A parabolic quantum dot with Rashba coupling in a magnetic field

An electron in the continuum plane has H = ½π² + 2r² + 2(σ_xπ_y − σ_yπ_x) + σ_z, with π = p + 1.5(−y, x) for a field B = 3, Pauli matrices σ and ħ = m = e = 1. Enclose E, the lowest level with J = L_z + σ_z/2 = 3/2.

Bounds, including intermediate ones, are rounded outwards (lower ones down, upper ones up). Relative gaps and percentages come from the printed numbers.

The Fock–Darwin frequencies are Ω = √(4 + 2.25) = 2.5 and Ω ± B/2 = 4 and 1. With n₊ and n₋ circular quanta, L_z = n₊ − n₋ and the energy is 2.5 + 4n₊ + n₋ + σ_z. The coupling raises n₊ while turning ↑ to ↓, with the squared element (2·4)²(n₊ + 1)/2.5 = 25.6(n₊ + 1), and raises n₋ while turning ↓ to ↑, with 1.6(n₋ + 1). The sector is a chain with energies aᵢ and bonds bᵢ from i to i + 1:
i | n₊, n₋, spin | aᵢ | bᵢ²
0 | 1, 0, ↑ | 7.5 | 51.2
1 | 2, 0, ↓ | 9.5 | 1.6
2 | 2, 1, ↑ | 12.5 | 76.8
3 | 3, 1, ↓ | 14.5 | 3.2
4 | 3, 2, ↑ | 17.5 | 102.4
5 | 4, 2, ↓ | 19.5 | 4.8
6 | 4, 3, ↑ | 22.5 | 128
7 | 5, 3, ↓ | 24.5 | 6.4

Read as a gauge field, the coupling costs 4, and the diamagnetic inequality gives H ≥ 2 − 4 − 1 = −3. Completing a square on each mode instead leaves 2.5 + 1 − 6.4 for ↑ and 2.5 − 1 − 1.6 for ↓, so H ≥ −2.9.

Cutting the chain gives upper bounds. For lower bounds, Cauchy–Schwarz trades each bond b of the tail for shifts −w and −b²/w of its two sites. If the tail then stays above ε, there are at most as many levels below ε as negative pivots dᵢ = aᵢ − ε − bᵢ²/dᵢ₊₁.

Keep 3 sites, with w alternating between 5.9 and 0.32 from b₂ on. Site 3 becomes 14.5 − 0.32 − 76.8/5.9 ≥ 1.163, and site 4 becomes 17.5 − 5.9 − 3.2/0.32 ≥ 1.600. Every two sites these rise by 0.66 and 0. At ε = 1.147:
  d₂ = 11.353 − 5.9 ≈ 5.453
  d₁ = 8.353 − 1.6/5.453 ≈ 8.05958
  d₀ = 6.353 − 51.2/8.05958 ≈ 0.00031
With no negative pivots, E ≥ 1.147. The plain cut at ε = 1.214 has
  d₂ = 11.286
  d₁ = 8.286 − 1.6/11.286 ≈ 8.14423
  d₀ = 6.286 − 51.2/8.14423 ≈ −0.00066
With one negative pivot, E ≤ 1.214.

Keep 6 sites, with w alternating between 0.32 and 5.6 from b₅ on. Site 6 becomes 22.5 − 5.6 − 4.8/0.32 ≥ 1.900000, and site 7 becomes 24.5 − 0.32 − 128/5.6 ≥ 1.322857. Every two sites these rise by 0 and 0.43. At ε = 1.147544:
  d₅ = 18.352456 − 0.32 ≈ 18.032456
  d₄ = 16.352456 − 102.4/18.032456 ≈ 10.6738063
  d₃ = 13.352456 − 3.2/10.6738063 ≈ 13.05265667
  d₂ = 11.352456 − 76.8/13.05265667 ≈ 5.4685963
  d₁ = 8.352456 − 1.6/5.4685963 ≈ 8.05987635
  d₀ = 6.352456 − 51.2/8.05987635 ≈ 0.0000012
With no negative pivots, E ≥ 1.147544. The plain cut at ε = 1.147573 has
  d₅ = 18.352427
  d₄ = 16.352427 − 102.4/18.352427 ≈ 10.7727835
  d₃ = 13.352427 − 3.2/10.7727835 ≈ 13.055382137
  d₂ = 11.352427 − 76.8/13.055382137 ≈ 5.469795669
  d₁ = 8.352427 − 1.6/5.469795669 ≈ 8.0599115027
  d₀ = 6.352427 − 51.2/8.0599115027 ≈ −0.000000069
With one negative pivot, E ≤ 1.147573.

In exact arithmetic, with gaps relative to the oscillator energy 2.5:
sites | first w | lower | upper | relative gap | seconds
1 | 6.4 | 1.0 | 7.6 | 2.6 | 0.03
2 | 0.32 | 1.13 | 1.28 | 0.060 | 0.04
3 | 5.9 | 1.147 | 1.214 | 0.027 | 0.04
4 | 0.32 | 1.1473 | 1.1505 | 0.0013 | 0.04
5 | 5.7 | 1.1475 | 1.1486 | 4.4e-4 | 0.04
6 | 0.32 | 1.147544 | 1.147573 | 1.2e-5 | 0.04
8 | 0.32 | 1.14754612 | 1.14754626 | 5.6e-8 | 0.05

The eigenstate's weights on sites 0 to 5 are about 0.5405, 0.4260, 0.0228, 0.0103, 2.9e-4 and 9.1e-5 (uncertified). They give ⟨σ_z⟩ ≈ 0.127. Second-order perturbation theory from site 0 gives 7.5 − 51.2/2 ≈ −18.100, which is below the best lower bound by 770% of 2.5.

The lowest level at six values of J:
J | without the coupling | lower | upper
3/2 | 7.5 | 1.14754 | 1.14755
1/2 | 3.5 | −0.79964 | −0.79963
−1/2 | 1.5 | −0.39971 | −0.39970
−3/2 | 2.5 | 0.18454 | 0.18455
−5/2 | 3.5 | 0.84385 | 0.84386
−7/2 | 4.5 | 1.54738 | 1.54739
Of these, J = 1/2 is the lowest.